# Second-order perturbation theory made rigorous with dressed annihilators: one C–S σ bond and two lone pairs of the molecule O=CS with its C–S–H5 angle at 80°

The molecule CH₂OS (SMILES O=CS), with its C–S–H5 angle set to 80°. Bond lengths in Å: C–S 1.76. We keep 6 electrons in 4 localized RHF/def2-SVP orbitals, and freeze the other 26. Filled in the mean field: 1 = σ(C–S), 2 = sp(S), 3 = p(S). Empty: 4 = σ*(C–S).

H = Σ h_pq E_pq + ½ Σ (pq|rs) (E_pq E_rs − δ_qr E_ps), where E_pq = a†_p↑ a_q↑ + a†_p↓ a_q↓. It is defined by these rounded integrals, in millihartree, with h_pq = h_qp and (pq|rs) = (qp|rs) = (rs|pq). Any others are zero.
h11 = −2927, h22 = −2803, h33 = −2464, h44 = −2024, h12 = −198, h14 = 186, h24 = 115
(11|11) = 645, (11|22) = 366, (11|33) = 406, (11|44) = 538, (22|22) = 575, (22|33) = 442, (22|44) = 374, (33|33) = 453, (33|44) = 378, (44|44) = 506
(12|12) = 20, (13|13) = 31, (14|14) = 127, (23|23) = 74, (24|24) = 43, (34|34) = 19
(11|12) = 28, (11|14) = 51, (11|24) = −65, (22|12) = 5, (22|14) = −84, (22|24) = 18, (33|12) = 18, (33|14) = −56, (33|24) = −18, (44|12) = 11, (44|14) = 57, (44|24) = −41
(12|14) = −17, (12|24) = −25, (13|23) = 22, (13|34) = −17, (14|24) = −11, (23|34) = −17

Proved bounds are rounded outwards, and the gaps between them come from the printed numbers. Means, estimates and other approximate numbers below are rounded one at a time, so a list of them can miss its exact total in the last digit, and one that shows as zero may just be small.

The aim is to bound the lowest energy E of 6 electrons from below. The plan, which follows Hastings, is to square operators that annihilate the ground state to first order in the repulsion. Write E12 for E_pq with p = 1 and q = 2, n1 = E11, T12 = E12 + E21, a1 = a_1↑ and |A|² = A†A.

## Normal order about the mean field

The mean-field determinant Φ = |2220⟩ has the energy −10109, which is worked out below. Let i and j run over its filled orbitals and a and b over its empty ones, and count holes and excited electrons by x1 = 2 − n1, x2 = 2 − n2, x3 = 2 − n3 and x4 = n4. Then
H = −10109 + F + V + V† + W,
where V = ½ Σ (ia|jb) E_ai E_bj excites two electrons:
V = 63.5 E41² − 11 E41E42 + 21.5 E42² + 9.5 E43²
W is the rest of the repulsion, written with operators X_pq (p ≤ q) that give zero on Φ: the de-excitations E_ia, the T_ij and T_ab, and δn_p, which is n_p less its value in Φ. It is Σ (pq|rs) X_pq† X_rs, with a factor ½ on each term in which neither X is a de-excitation. That leaves a one-electron operator F. It is the Fock operator, measured from Φ,
789 x1 + 706 x2 + 420 x3 + 367 x4 − 151 T12 − T14 + T24
less the self-repulsion that W gives to a single hole or excited electron, which is ½ Σ_k (ik|kj) or ½ Σ_c (ac|cb), summed over the orbitals on its own side:
F = 441 x1 + 371.5 x2 + 141 x3 + 114 x4 − 123.5 T12 − T14 + T24

## A trial state

H is small enough to diagonalize numerically, so we use the ground state and its energy to choose a short trial state, allowing up to seven configurations and 26 determinants in all. For an upper bound, mix these configurations, where |↑↓22⟩ means a†_1↑ a†_2↓ a†_3↑ a†_3↓ a†_4↑ a†_4↓ acting on the vacuum, and so on:
φ1 = |2220⟩
φ2 = |0222⟩
φ3 = |2022⟩
φ4 = |↑↓22⟩ − |↓↑22⟩
The determinant |2220⟩ has the energy −2·2927 − 2·2803 − 2·2464 + 645 + 575 + 453 + 4·366 + 4·406 + 4·442 − 2·20 − 2·31 − 2·74 = −10109. By the Slater–Condon rules, the lower triangle of ⟨φi|H + 10109|φj⟩ is
φ1: 0
φ2: 127, 1565
φ3: 43, 20, 1817
φ4: 22, −292, −246, 2934
Take ψ = 50 φ1 − 4 φ2 − φ3 − φ4. Then ⟨ψ|H + 10109|ψ⟩ = −30177 and ⟨ψ|ψ⟩ = 2519, so E ≤ −10109 − 30177/2519 ≤ −10120.9.

For comparison, second-order perturbation theory lowers the energy by Σ (ia|jb)(2 (ia|jb) − (ib|ja))/(ε_a + ε_b − ε_i − ε_j). With the diagonal of the Fock matrix as ε, and one term for each set of orbitals, that is 16129/2312 + 242/2229 + 1849/2146 + 361/1574 ≈ 8.2. It is an estimate, and not a bound in either direction.

## Dropping the rest of the repulsion

W gives zero on Φ, so dropping it costs nothing at first order. But it has to be nonnegative, and the factor ½, or the rounding of the integrals, can spoil that. Here T12² has the coefficient 10, |E24|² has 43 and each of their cross terms −25, whose square is more than the product. Add a little of some |X|², and pay for that out of F, using |E_ia|² ≤ x_i + x_a, δn_p² ≤ 2 x_p, and T_pq² ≤ 2 x_p + 2 x_q for two filled or two empty orbitals. Where W has some to spare, it can give to F instead, because an integer q has q² ≥ ±q. We tune these amounts numerically for the best bound, together with the weights of the squares in the next section.

Since the δn add up to zero, δn4 can be eliminated, and an exact Cholesky factorization of the coefficients then shows that
W + 28 δn2² + 35 δn3² + 6 δn4² + 7 T12² + 10|E14|² + 16|E24|² + |E34|² − 26 δn1² ≥ 0.
The terms after W are at most −2 x1 + 86 x2 + 71 x3 + 39 x4, which comes out of F.

## Dressing the annihilators

To first order the ground state is (1 − ½ Σ t_iajb E_ai E_bj) Φ, for some amplitudes t. To that order it is annihilated by a_a + θ_a and by a_i† + θ_i, where
θ_a = Σ t_iajb a_i E_bj (summed over i, j, b) and θ_i = −Σ t_iajb a_a† E_bj (summed over a, j, b).
Square each of these with a weight w_p, and add its partner w_p |θ_p†|², and the same for spin down. The squares contain w_p x_p, which comes out of F. Their cross terms add up to exactly V + V† if
t_iajb = (ia|jb)/(w_i + w_a + w_j + w_b).
What remains is the anticommutator w_p (θ†θ + θθ†), in which the partner has cancelled the terms with six fermion operators. To bound it, expand θ = Σ c_m m, where each m is a different product of three operators that create holes or excited electrons. Each m†m + mm† is at most 1. If m and m′ have no factor in common, m† anticommutes with m′. If they share one or two factors, their cross terms are at most ½ |c c′| or |c c′| times the number of holes and excited electrons in the spin orbitals that they don't share.

The constants add up to the second-order formula with w_a in place of ε_a and −w_i in place of ε_i, so the weights should be as large as F allows. Its coefficients of x, after paying for W, are (443, 285.5, 70, 75). There are as many holes as excited electrons, so a chemical potential can move any amount from one side to the other. Only the sums w_i + w_a matter, and the tightest limit is about w3 + w4 ≤ 145. It can be worth exceeding a limit, but then the leftover one-electron operator goes negative, and that is paid for below. To avoid that, some must also be kept back for the cross terms, and a term b T_pq between two filled or two empty orbitals needs the amounts kept back from them to have a product of about b² or more. We alternate between tuning and adjusting what is kept back for the cross terms, and stop after three adjustments. Tuning the weights numerically, together with the changes to W, gives
w1 = 342, w2 = 113, w3 = 71, w4 = 71
The second-order formula then gives 16129/826 + 242/597 + 1849/368 + 361/284 ≈ 26.2.
With Σ for the sum over the two spins, and rounding up,
θ1 = −(127/826) a4†E41 + (11/597) a4†E42
342 Σ (θ1†θ1 + θ1θ1†) ≤ 16.5 + x1 + x2
θ2 = (11/597) a4†E41 − (43/368) a4†E42
113 Σ (θ2†θ2 + θ2θ2†) ≤ 3.2 + 0.3 x1 + 0.3 x2
θ3 = −(19/284) a4†E43
71 Σ (θ3†θ3 + θ3θ3†) ≤ 0.7
θ4 = (127/826) a1E41 − (11/597) a1E42 − (11/597) a2E41 + (43/368) a2E42 + (19/284) a3E43
71 Σ (θ4†θ4 + θ4θ4†) ≤ 6.1 + 2.9 x1 + 2.7 x2 + 1.5 x3

Subtracting all this leaves the one-electron operator
96.8 x1 + 168.5 x2 − 2.5 x3 + 4 x4 − 123.5 T12 − T14 + T24
It is zero in Φ. Filling the lowest eigenvectors of its matrix, with their eigenvalues bounded in exact arithmetic, shows that it is never below −0.5. Hence
E ≥ −10109 − 16.5 − 3.2 − 0.7 − 6.1 − 0.5 = −10136

The lower bound is at most 15.1 below the upper bound. Evaluating each nonnegative part in ψ shows where that slack lies.

| part | slack |
| --- | --- |
| the squares of the dressed operators | 9.1 |
| their partners | 0.2 |
| the bounds on the anticommutators | 0.4 |
| the dropped W, and the bounds on the terms added to it | 4.2 |
| the leftover one-electron operator | 1.2 |

We also tried keeping parts of |E14|² and |E24|² back from W and dressing them too, but tuning showed that little or nothing is worth keeping, so we stay with the simpler proof. For such a try we roughly estimate each de-excitation's gain, and take up to four, in the order of their orbitals, from those whose estimates are over 8% of the largest.

## Result

So −10136.0 ≤ E ≤ −10120.9 is proved for this Hamiltonian. The window is 15.1 millihartree wide, against the 11.9 by which the upper bound lies below the mean-field determinant. Diagonalizing in floating point gives E ≈ −10121.3, which isn't part of the proof.

# The same method for one C–S σ bond and two lone pairs of the molecule O=CS with its C–S–H5 angle at 140°

The molecule CH₂OS (SMILES O=CS), with its C–S–H5 angle set to 140°. Bond lengths in Å: C–S 1.76. We keep 6 electrons in 4 localized RHF/def2-SVP orbitals, and freeze the other 26. Filled in the mean field: 1 = σ(C–S), 2 = sp(S), 3 = p(S). Empty: 4 = σ*(C–S).

H = Σ h_pq E_pq + ½ Σ (pq|rs) (E_pq E_rs − δ_qr E_ps), where E_pq = a†_p↑ a_q↑ + a†_p↓ a_q↓. It is defined by these rounded integrals, in millihartree, with h_pq = h_qp and (pq|rs) = (qp|rs) = (rs|pq). Any others are zero.
h11 = −2962, h22 = −2701, h33 = −2444, h44 = −2000, h12 = −220, h14 = 188, h24 = 102
(11|11) = 637, (11|22) = 374, (11|33) = 412, (11|44) = 544, (22|22) = 582, (22|33) = 430, (22|44) = 360, (33|33) = 450, (33|44) = 373, (44|44) = 532
(12|12) = 16, (13|13) = 38, (14|14) = 126, (23|23) = 60, (24|24) = 28, (34|34) = 19
(11|12) = 22, (11|14) = 30, (11|24) = −49, (22|12) = 17, (22|14) = −69, (33|12) = 19, (33|14) = −58, (33|24) = −15, (44|12) = 10, (44|14) = 68, (44|24) = −37
(12|14) = −12, (12|24) = −17, (13|23) = 24, (13|34) = −20, (14|24) = −10, (23|34) = −15

The aim is to bound the lowest energy E of 6 electrons from below.

## Normal order about the mean field

The mean-field determinant Φ = |2220⟩ has the energy −9909, which is worked out below. Let i and j run over its filled orbitals and a and b over its empty ones, and count holes and excited electrons by x1 = 2 − n1, x2 = 2 − n2, x3 = 2 − n3 and x4 = n4. Then
H = −9909 + F + V + V† + W,
where V = ½ Σ (ia|jb) E_ai E_bj excites two electrons:
V = 63 E41² − 10 E41E42 + 14 E42² + 9.5 E43²
W is the rest of the repulsion, written with operators X_pq (p ≤ q) that give zero on Φ: the de-excitations E_ia, the T_ij and T_ab, and δn_p, which is n_p less its value in Φ. That leaves a one-electron operator F. It is the Fock operator, measured from Φ,
807 x1 + 587 x2 + 408 x3 + 381 x4 − 167 T12 + T14 + T24
less the self-repulsion that W gives to a single hole or excited electron, which is ½ Σ_k (ik|kj) or ½ Σ_c (ac|cb), summed over the orbitals on its own side:
F = 461.5 x1 + 258 x2 + 134 x3 + 115 x4 − 135.5 T12 + T14 + T24

## A trial state

H is small enough to diagonalize numerically, so we use the ground state and its energy to choose a short trial state, allowing up to seven configurations and 26 determinants in all. For an upper bound, mix these configurations, where |↑↓22⟩ means a†_1↑ a†_2↓ a†_3↑ a†_3↓ a†_4↑ a†_4↓ acting on the vacuum, and so on:
φ1 = |2220⟩
φ2 = |0222⟩
φ3 = |↑↓22⟩ − |↓↑22⟩
φ4 = |2022⟩
The determinant |2220⟩ has the energy −2·2962 − 2·2701 − 2·2444 + 637 + 582 + 450 + 4·374 + 4·412 + 4·430 − 2·16 − 2·38 − 2·60 = −9909. By the Slater–Condon rules, the lower triangle of ⟨φi|H + 9909|φj⟩ is
φ1: 0
φ2: 126, 1621
φ3: 20, −318, 2848
φ4: 28, 16, −308, 1666
Take ψ = 50 φ1 − 4 φ2 − φ3 − φ4. Then ⟨ψ|H + 9909|ψ⟩ = −27782 and ⟨ψ|ψ⟩ = 2519, so E ≤ −9909 − 27782/2519 ≤ −9920.0.

For comparison, second-order perturbation theory lowers the energy by Σ (ia|jb)(2 (ia|jb) − (ib|ja))/(ε_a + ε_b − ε_i − ε_j). With the diagonal of the Fock matrix as ε, and one term for each set of orbitals, that is 15876/2376 + 200/2156 + 784/1936 + 361/1578 ≈ 7.4.

## Dropping the rest of the repulsion

W gives zero on Φ, so dropping it costs nothing at first order. But it has to be nonnegative, and the factor ½, or the rounding of the integrals, can spoil that. Here T12² has the coefficient 8, |E24|² has 28 and each of their cross terms −17, whose square is more than the product. Add a little of some |X|², and pay for that out of F, using |E_ia|² ≤ x_i + x_a, δn_p² ≤ 2 x_p, and T_pq² ≤ 2 x_p + 2 x_q for two filled or two empty orbitals. Where W has some to spare, it can give to F instead, because an integer q has q² ≥ ±q.

Since the δn add up to zero, δn4 can be eliminated, and an exact Cholesky factorization of the coefficients then shows that
W + 4 δn3² + 21 δn4² + 6 T12² + 7|E24|² + 3|E34|² − 32 δn1² − 34 δn2² ≥ 0.
The terms after W are at most −20 x1 − 15 x2 + 11 x3 + 52 x4, which comes out of F.

## Dressing the annihilators

The constants add up to the second-order formula with w_a in place of ε_a and −w_i in place of ε_i, so the weights should be as large as F allows. Its coefficients of x, after paying for W, are (481.5, 273, 123, 63). Only the sums w_i + w_a matter, and the tightest limit is about w3 + w4 ≤ 186. It can be worth exceeding a limit, but then the leftover one-electron operator goes negative, and that is paid for below. Tuning the weights numerically, together with the changes to W, gives
w1 = 368, w2 = 72, w3 = 112, w4 = 72
The second-order formula then gives 15876/880 + 200/584 + 784/288 + 361/368 ≈ 22.1.
With Σ for the sum over the two spins, and rounding up,
θ1 = −(126/880) a4†E41 + (10/584) a4†E42
368 Σ (θ1†θ1 + θ1θ1†) ≤ 15.4 + x1 + x2
θ2 = (10/584) a4†E41 − (28/288) a4†E42
72 Σ (θ2†θ2 + θ2θ2†) ≤ 1.5 + 0.2 x1 + 0.2 x2
θ3 = −(19/368) a4†E43
112 Σ (θ3†θ3 + θ3θ3†) ≤ 0.6
θ4 = (126/880) a1E41 − (10/584) a1E42 − (10/584) a2E41 + (28/288) a2E42 + (19/368) a3E43
72 Σ (θ4†θ4 + θ4θ4†) ≤ 4.8 + 2.3 x1 + 2.1 x2 + 1.1 x3

Subtracting all this leaves the one-electron operator
110 x1 + 197.7 x2 + 9.9 x3 − 9 x4 − 135.5 T12 + T14 + T24
It is zero in Φ. Filling the lowest eigenvectors of its matrix, with their eigenvalues bounded in exact arithmetic, shows that it is never below −0.1. Hence
E ≥ −9909 − 15.4 − 1.5 − 0.6 − 4.8 − 0.1 = −9931.4

The lower bound is at most 11.4 below the upper bound.

| part | slack |
| --- | --- |
| the squares of the dressed operators | 6.2 |
| their partners | 0.1 |
| the bounds on the anticommutators | 0.3 |
| the dropped W, and the bounds on the terms added to it | 4.1 |
| the leftover one-electron operator | 0.7 |

We also tried keeping parts of |E14|² and |E24|² back from W and dressing them too, but tuning showed that little or nothing is worth keeping, so we stay with the simpler proof.

## Result

So −9931.4 ≤ E ≤ −9920.0 is proved for this Hamiltonian. The window is 11.4 millihartree wide, against the 11 by which the upper bound lies below the mean-field determinant. Diagonalizing in floating point gives E ≈ −9920.3, which isn't part of the proof.

# The same method for one C–S σ bond and two lone pairs of the molecule O=CS with its C–S–H5 angle at 160°

The molecule CH₂OS (SMILES O=CS), with its C–S–H5 angle set to 160°. Bond lengths in Å: C–S 1.76. We keep 6 electrons in 4 localized RHF/def2-SVP orbitals, and freeze the other 26. Filled in the mean field: 1 = σ(C–S), 2 = sp(S), 3 = p(S). Empty: 4 = σ*(C–S).

H = Σ h_pq E_pq + ½ Σ (pq|rs) (E_pq E_rs − δ_qr E_ps), where E_pq = a†_p↑ a_q↑ + a†_p↓ a_q↓. It is defined by these rounded integrals, in millihartree, with h_pq = h_qp and (pq|rs) = (qp|rs) = (rs|pq). Any others are zero.
h11 = −2982, h22 = −2589, h33 = −2427, h44 = −1965, h12 = −195, h14 = 198, h24 = 82
(11|11) = 620, (11|22) = 386, (11|33) = 418, (11|44) = 539, (22|22) = 555, (22|33) = 418, (22|44) = 351, (33|33) = 446, (33|44) = 367, (44|44) = 556
(12|12) = 23, (13|13) = 46, (14|14) = 121, (23|23) = 44, (24|24) = 21, (34|34) = 19
(11|12) = 9, (11|14) = 10, (11|24) = −31, (22|12) = 33, (22|14) = −65, (22|24) = −14, (33|12) = 16, (33|14) = −58, (33|24) = −12, (44|12) = 5, (44|14) = 75, (44|24) = −30
(12|14) = −7, (12|24) = −17, (13|23) = 22, (13|34) = −21, (14|24) = −8, (23|34) = −12

The aim is to bound the lowest energy E of 6 electrons from below.

## Normal order about the mean field

The mean-field determinant Φ = |2220⟩ has the energy −9713, which is worked out below. Let i and j run over its filled orbitals and a and b over its empty ones, and count holes and excited electrons by x1 = 2 − n1, x2 = 2 − n2, x3 = 2 − n3 and x4 = n4. Then
H = −9713 + F + V + V† + W,
where V = ½ Σ (ia|jb) E_ai E_bj excites two electrons:
V = 60.5 E41² − 8 E41E42 + 10.5 E42² + 9.5 E43²
W is the rest of the repulsion, written with operators X_pq (p ≤ q) that give zero on Φ: the de-excitations E_ia, the T_ij and T_ab, and δn_p, which is n_p less its value in Φ. That leaves a one-electron operator F. It is the Fock operator, measured from Φ,
823 x1 + 493 x2 + 399 x3 + 388 x4 − 143 T12 + T24
less the self-repulsion that W gives to a single hole or excited electron, which is ½ Σ_k (ik|kj) or ½ Σ_c (ac|cb), summed over the orbitals on its own side:
F = 478.5 x1 + 182 x2 + 131 x3 + 110 x4 − 111 T12 + T24

## A trial state

H is small enough to diagonalize numerically, so we use the ground state and its energy to choose a short trial state, allowing up to seven configurations and 26 determinants in all. For an upper bound, mix these configurations, where |↑↓22⟩ means a†_1↑ a†_2↓ a†_3↑ a†_3↓ a†_4↑ a†_4↓ acting on the vacuum, and so on:
φ1 = |2220⟩
φ2 = |0222⟩
φ3 = |↑↓22⟩ − |↓↑22⟩
φ4 = |2022⟩
The determinant |2220⟩ has the energy −2·2982 − 2·2589 − 2·2427 + 620 + 555 + 446 + 4·386 + 4·418 + 4·418 − 2·23 − 2·46 − 2·44 = −9713. By the Slater–Condon rules, the lower triangle of ⟨φi|H + 9713|φj⟩ is
φ1: 0
φ2: 121, 1684
φ3: 16, −268, 2838
φ4: 21, 23, −316, 1511
Take ψ = 100 φ1 − 7 φ2 − φ3 − 2 φ4. Then ⟨ψ|H + 9713|ψ⟩ = −93974 and ⟨ψ|ψ⟩ = 10055, so E ≤ −9713 − 93974/10055 ≤ −9722.3.

For comparison, second-order perturbation theory lowers the energy by Σ (ia|jb)(2 (ia|jb) − (ib|ja))/(ε_a + ε_b − ε_i − ε_j). With the diagonal of the Fock matrix as ε, and one term for each set of orbitals, that is 14641/2422 + 128/2092 + 441/1762 + 361/1574 ≈ 6.6.

## Dropping the rest of the repulsion

W gives zero on Φ, so dropping it costs nothing at first order. But it has to be nonnegative, and the factor ½, or the rounding of the integrals, can spoil that. Here T12² has the coefficient 11.5, |E24|² has 21 and each of their cross terms −17, whose square is more than the product. Add a little of some |X|², and pay for that out of F, using |E_ia|² ≤ x_i + x_a, δn_p² ≤ 2 x_p, and T_pq² ≤ 2 x_p + 2 x_q for two filled or two empty orbitals. Where W has some to spare, it can give to F instead, because an integer q has q² ≥ ±q.

Since the δn add up to zero, δn4 can be eliminated, and an exact Cholesky factorization of the coefficients then shows that
W + 32 δn4² + 6 T12² + 5|E24|² + |E34|² − 37 δn1² − 39 δn2² ≥ 0.
The terms after W are at most −25 x1 − 22 x2 + x3 + 70 x4, which comes out of F.

## Dressing the annihilators

The constants add up to the second-order formula with w_a in place of ε_a and −w_i in place of ε_i, so the weights should be as large as F allows. Its coefficients of x, after paying for W, are (503.5, 204, 130, 40). Only the sums w_i + w_a matter, and the tightest limit is about w3 + w4 ≤ 170. It can be worth exceeding a limit, but then the leftover one-electron operator goes negative, and that is paid for below. Tuning the weights numerically, together with the changes to W, gives
w1 = 402, w2 = 48, w3 = 120, w4 = 48
The second-order formula then gives 14641/900 + 128/546 + 441/192 + 361/336 ≈ 19.9.
With Σ for the sum over the two spins, and rounding up,
θ1 = −(121/900) a4†E41 + (8/546) a4†E42
402 Σ (θ1†θ1 + θ1θ1†) ≤ 14.8 + 0.8 x1 + 0.8 x2
θ2 = (8/546) a4†E41 − (21/192) a4†E42
48 Σ (θ2†θ2 + θ2θ2†) ≤ 1.2 + 0.1 x1 + 0.1 x2
θ3 = −(19/336) a4†E43
120 Σ (θ3†θ3 + θ3θ3†) ≤ 0.8
θ4 = (121/900) a1E41 − (8/546) a1E42 − (8/546) a2E41 + (21/192) a2E42 + (19/336) a3E43
48 Σ (θ4†θ4 + θ4θ4†) ≤ 3.3 + 1.5 x1 + 1.4 x2 + 0.8 x3

Subtracting all this leaves the one-electron operator
99.1 x1 + 153.7 x2 + 9.2 x3 − 8 x4 − 111 T12 + T24
It is zero in Φ. Filling the lowest eigenvectors of its matrix, with their eigenvalues bounded in exact arithmetic, shows that it is never below −0.2. Hence
E ≥ −9713 − 14.8 − 1.2 − 0.8 − 3.3 − 0.2 = −9733.3

The lower bound is at most 11.0 below the upper bound.

| part | slack |
| --- | --- |
| the squares of the dressed operators | 6.3 |
| their partners | 0.1 |
| the bounds on the anticommutators | 0.3 |
| the dropped W, and the bounds on the terms added to it | 3.4 |
| the leftover one-electron operator | 0.9 |

We also tried keeping parts of |E14|² and |E24|² back from W and dressing them too, but tuning showed that little or nothing is worth keeping, so we stay with the simpler proof.

## Result

So −9733.3 ≤ E ≤ −9722.3 is proved for this Hamiltonian. The window is 11.0 millihartree wide, against the 9.3 by which the upper bound lies below the mean-field determinant. Diagonalizing in floating point gives E ≈ −9722.8, which isn't part of the proof.

# The same method for one B–C σ bond and one empty orbital of the molecule OC1BC1

The molecule C₂H₅BO (SMILES OC1BC1, with its heavy atoms numbered from the left). Bond lengths in Å: B–C4 1.54. We keep 2 electrons in 3 localized RHF/cc-pVDZ orbitals, and freeze the other 28. Filled in the mean field: 1 = σ(B–C4). Empty: 2 = p(B), 3 = σ*(B–C4).

H = Σ h_pq E_pq + ½ Σ (pq|rs) (E_pq E_rs − δ_qr E_ps), where E_pq = a†_p↑ a_q↑ + a†_p↓ a_q↓. It is defined by these rounded integrals, in units of 10 millihartree, with h_pq = h_qp and (pq|rs) = (qp|rs) = (rs|pq). Any others are zero.
h11 = −121, h22 = −60, h33 = −37, h12 = 1, h13 = 4, h23 = −4
(11|11) = 62, (11|22) = 40, (11|33) = 56, (22|22) = 49, (22|33) = 42, (33|33) = 55
(12|12) = 2, (13|13) = 13, (23|23) = 3
(11|12) = −1, (11|13) = −4, (22|13) = 7, (33|13) = −2
(12|13) = 1, (12|23) = 2

The aim is to bound the lowest energy E of 2 electrons from below.

## Normal order about the mean field

The mean-field determinant Φ = |200⟩ has the energy −180, which is worked out below. Let i and j run over its filled orbitals and a and b over its empty ones, and count holes and excited electrons by x1 = 2 − n1, x2 = n2 and x3 = n3. Then
H = −180 + F + V + V† + W,
where V = ½ Σ (ia|jb) E_ai E_bj excites two electrons:
V = E21² + E21E31 + 6.5 E31²
W is the rest of the repulsion, written with operators X_pq (p ≤ q) that give zero on Φ: the de-excitations E_ia, the T_ij and T_ab, and δn_p, which is n_p less its value in Φ. That leaves a one-electron operator F. It is the Fock operator, measured from Φ,
59 x1 + 18 x2 + 62 x3 − 5 T23
less the self-repulsion that W gives to a single hole or excited electron, which is ½ Σ_k (ik|kj) or ½ Σ_c (ac|cb), summed over the orbitals on its own side:
F = 28 x1 − 8 x2 + 33 x3 − 5 T23

## A trial state

H is small enough to diagonalize numerically, so we use the ground state and its energy to choose a short trial state, allowing up to seven configurations and 26 determinants in all. For an upper bound, mix these configurations, where |200⟩ means a†_1↑ a†_1↓ acting on the vacuum, and so on:
φ1 = |200⟩
φ2 = |002⟩
φ3 = |020⟩
The determinant |200⟩ has the energy −2·121 + 62 = −180. By the Slater–Condon rules, the lower triangle of ⟨φi|H + 180|φj⟩ is
φ1: 0
φ2: 13, 161
φ3: 2, 3, 109
Take ψ = 50 φ1 − 4 φ2 − φ3. Then ⟨ψ|H + 180|ψ⟩ = −2691 and ⟨ψ|ψ⟩ = 2517, so E ≤ −180 − 2691/2517 ≤ −181.06.

For comparison, second-order perturbation theory lowers the energy by Σ (ia|jb)(2 (ia|jb) − (ib|ja))/(ε_a + ε_b − ε_i − ε_j). With the diagonal of the Fock matrix as ε, and one term for each set of orbitals, that is 4/154 + 2/198 + 169/242 ≈ 0.73.

## Dropping the rest of the repulsion

W gives zero on Φ, so dropping it costs nothing at first order. But it has to be nonnegative, and the factor ½, or the rounding of the integrals, can spoil that. Here |E12|² has the coefficient 2, T23² has 1.5 and each of their cross terms 2, whose square is more than the product. Add a little of some |X|², and pay for that out of F, using |E_ia|² ≤ x_i + x_a, δn_p² ≤ 2 x_p, and T_pq² ≤ 2 x_p + 2 x_q for two filled or two empty orbitals. Where W has some to spare, it can give to F instead, because an integer q has q² ≥ ±q.

Since the δn add up to zero, δn3 can be eliminated, and an exact Cholesky factorization of the coefficients then shows that
W + 0.9 δn3² + 1.5|E12|² + 0.2 T23² − 2.1 δn1² − 2 δn2² − 2(δn1 + δn3)² ≥ 0.
Use (δn1 + δn3)² ≥ x1 − x3. The terms after W are at most −2.6 x1 − 0.1 x2 + 4.2 x3, which comes out of F.

## Dressing the annihilators

The constants add up to the second-order formula with w_a in place of ε_a and −w_i in place of ε_i, so the weights should be as large as F allows. Its coefficients of x, after paying for W, are (30.6, −7.9, 28.8). Only the sums w_i + w_a matter, and the tightest limit is about w1 + w2 ≤ 22.7. It can be worth exceeding a limit, but then the leftover one-electron operator goes negative, and that is paid for below. Tuning the weights numerically, together with the changes to W, gives
w1 = 7.2, w2 = 7.2, w3 = 48
The second-order formula then gives 4/28.8 + 2/69.6 + 169/110.4 ≈ 1.70.
With Σ for the sum over the two spins, and rounding up,
θ1 = −(2/28.8) a2†E21 − (1/69.6) a2†E31 − (1/69.6) a3†E21 − (13/110.4) a3†E31
7.2 Σ (θ1†θ1 + θ1θ1†) ≤ 0.28 + 0.1 x2 + 0.1 x3
θ2 = (2/28.8) a1E21 + (1/69.6) a1E31
7.2 Σ (θ2†θ2 + θ2θ2†) ≤ 0.08 + 0.01 x2 + 0.01 x3
θ3 = (1/69.6) a1E21 + (13/110.4) a1E31
48 Σ (θ3†θ3 + θ3θ3†) ≤ 1.36 + 0.09 x2 + 0.09 x3

Subtracting all this leaves the one-electron operator
23.4 x1 − 15.3 x2 − 19.4 x3 − 5 T23
It is zero in Φ. Filling the lowest eigenvectors of its matrix, with their eigenvalues bounded in exact arithmetic, shows that it is never below 0. Hence
E ≥ −180 − 0.28 − 0.08 − 1.36 = −181.72

The lower bound is at most 0.66 below the upper bound.

| part | slack |
| --- | --- |
| the squares of the dressed operators | 0.25 |
| their partners | 0.01 |
| the bounds on the anticommutators | 0.03 |
| the dropped W, and the bounds on the terms added to it | 0.30 |
| the leftover one-electron operator | 0.06 |
| rounding of the total and of the rows above | 0.01 |

## Dressing the de-excitations too

The squares would vanish on the ground state, to first order, if their amplitudes were right. But moving the pair from 1 to 3 has t ≈ 0.12, against 0.080 in ψ, because its denominator is too small. The dropped W contains (ia|ia) |E_ia|², which repels the state in which both electrons have moved from i to a. So keep a part k |E_ia|² back from W, and dress it as well. Between the occupations (2, 0) and (0, 2) of i and a, |E_ia|² + t (E_ai² + E_ia²) + 2t² is at least the square 2 (t, 1)ᵀ(t, 1), and elsewhere it is nonnegative. That adds 2k to the denominator D = 2 w_i + 2 w_a of this one amplitude. If all of K = (ia|ia) could be kept, the gain would be K²/D − K²/(D + 2K).

| i → a | K | D | estimated gain |
| --- | --- | --- | --- |
| 1 → 2 | 2 | 28.8 | 0.02 |
| 1 → 3 | 13 | 110.4 | 0.29 |

But the more is kept, the more it costs to keep the rest of W nonnegative. In this step we consider only the de-excitations whose estimated gains are over 8% of the largest, and at most the first four of those. Try it for 1 → 3. Tuning everything again gives k = 4.1 for 1 → 3.

Since the δn add up to zero, δn3 can be eliminated, and an exact Cholesky factorization of the coefficients then shows that
W − 4.1|E13|² + 0.5 δn3² + 1.4|E12|² + 0.2 T23² − 1.7 δn1² ≥ 0.
Apart from those kept back, the terms after W are at most −0.3 x1 + 1.8 x2 + 1.4 x3, which comes out of F.

The weights from the same tuning are
w1 = 5.9, w2 = 5.9, w3 = 49
for which the second-order formula gives 4/23.6 + 2/66.7 + 169/118 ≈ 1.63.
With the new denominators in the θ,
5.9 Σ (θ1†θ1 + θ1θ1†) ≤ 0.24 + 0.1 x2 + 0.1 x3
5.9 Σ (θ2†θ2 + θ2θ2†) ≤ 0.09 + 0.01 x2 + 0.01 x3
49 Σ (θ3†θ3 + θ3θ3†) ≤ 1.22 + 0.09 x2 + 0.09 x3
4.1 (|E13|² + (13/118)(E31² + E13²)) ≥ −0.1

Subtracting all this leaves the one-electron operator
22.4 x1 − 15.9 x2 − 17.6 x3 − 5 T23
It is zero in Φ. Filling the lowest eigenvectors of its matrix, with their eigenvalues bounded in exact arithmetic, shows that it is never below 0. Hence
E ≥ −180 − 0.24 − 0.09 − 1.22 − 0.1 = −181.65

The lower bound is at most 0.59 below the upper bound.

| part | slack |
| --- | --- |
| the squares of the dressed operators | 0.23 |
| their partners | 0.01 |
| the bounds on the anticommutators | 0.02 |
| the dressed E13 | 0.01 |
| the dropped W, and the bounds on the terms added to it | 0.25 |
| the leftover one-electron operator | 0.07 |

## Result

So −181.65 ≤ E ≤ −181.06 is proved for this Hamiltonian. The window is 0.59 wide (about 5.9 millihartree), against the 1.06 by which the upper bound lies below the mean-field determinant. Diagonalizing in floating point gives E ≈ −181.10, which isn't part of the proof.